A sum of squares for two coupled anharmonic coordinates

(a) A particle in two dimensions has H = −∇² + V with V = 9x⁴ + x²y²/2 + 2y⁴ (ħ²/2m = 1). E₀ is its lowest energy. Enclose E₀ between a sum of squares and a Gaussian.
(b) As in (a), with V = 9x⁴ + 9x²y² + 2y⁴.

Bounds are rounded outwards (lower ones down, upper ones up). Gaps and percentages come from the rounded numbers as printed.

(a) For any real vector field W, H = ΣAᵢ†Aᵢ + U with Aᵢ = ∂ᵢ + Wᵢ and U = V + div W − |W|². So E₀ ≥ min U.

W = (3x/2, 3y/2) has div W = 3 and |W|² = 9x²/4 + 9y²/4, so
  U = 9x⁴ + x²y²/2 + 2y⁴ − 9x²/4 − 9y²/4 + 3
    = 9(x² + y²/36 − 1/8)² + (287/144)(y² − 45/82)² + 741/328
and E₀ ≥ 741/328 > 2.25.

W = (2x, y) has div W = 3 and |W|² = 4x² + y², so
  U = 9x⁴ + x²y²/2 + 2y⁴ − 4x² − y² + 3
    = 9(x² + y²/36 − 2/9)² + (287/144)(y² − 64/287)² + 705/287
and E₀ ≥ 705/287 > 2.45.

Upper bound. Let ψ² be Gaussian with variances (α, β) and mean 0, so that its kinetic energy is 1/(4α) + 1/(4β). Here ⟨V⟩ = 27α² + αβ/2 + 6β². With α = 1/6 and β = 1/4, E₀ ≤ (3/2 + 1) + (3/4 + 1/48 + 3/8) = 175/48 < 3.65.

So 2.45 ≤ E₀ ≤ 3.65, a gap of 34% of the zero-point energy. Numerically (uncertified) E₀ ≈ 3.566. On the same scale the lower bounds 2.25 and 2.45 miss it by 37% and 31%, and the upper by 2.4%.

(b) W = (3x/2, 3y/2) has div W = 3 and |W|² = 9x²/4 + 9y²/4, so
  U = 9x⁴ + 9x²y² + 2y⁴ − 9x²/4 − 9y²/4 + 3
    = 9(x² + 2y²/9 − 1/8)² + (14/9)(y² − 9/16)² + 5x²y² + 303/128
and E₀ ≥ 303/128 > 2.36.

W = (5x/2, 7y/4) has div W = 17/4 and |W|² = 25x²/4 + 49y²/16, so
  U = 9x⁴ + 9x²y² + 2y⁴ − 25x²/4 − 49y²/16 + 17/4
    = 9(x² + 4y²/9 − 25/72)² + (2/9)(y² − 41/64)² + x²y² + 6295/2048
and E₀ ≥ 6295/2048 > 3.07.

Upper bound. Here ⟨V⟩ = 27α² + 9αβ + 6β². With α = 1/6 and β = 1/4, E₀ ≤ (3/2 + 1) + (3/4 + 3/8 + 3/8) = 4.

So 3.07 ≤ E₀ ≤ 4.00, a gap of 24% of the zero-point energy. Numerically (uncertified) E₀ ≈ 3.923. On the same scale the lower bounds 2.36 and 3.07 miss it by 40% and 22%, and the upper by 2.0%.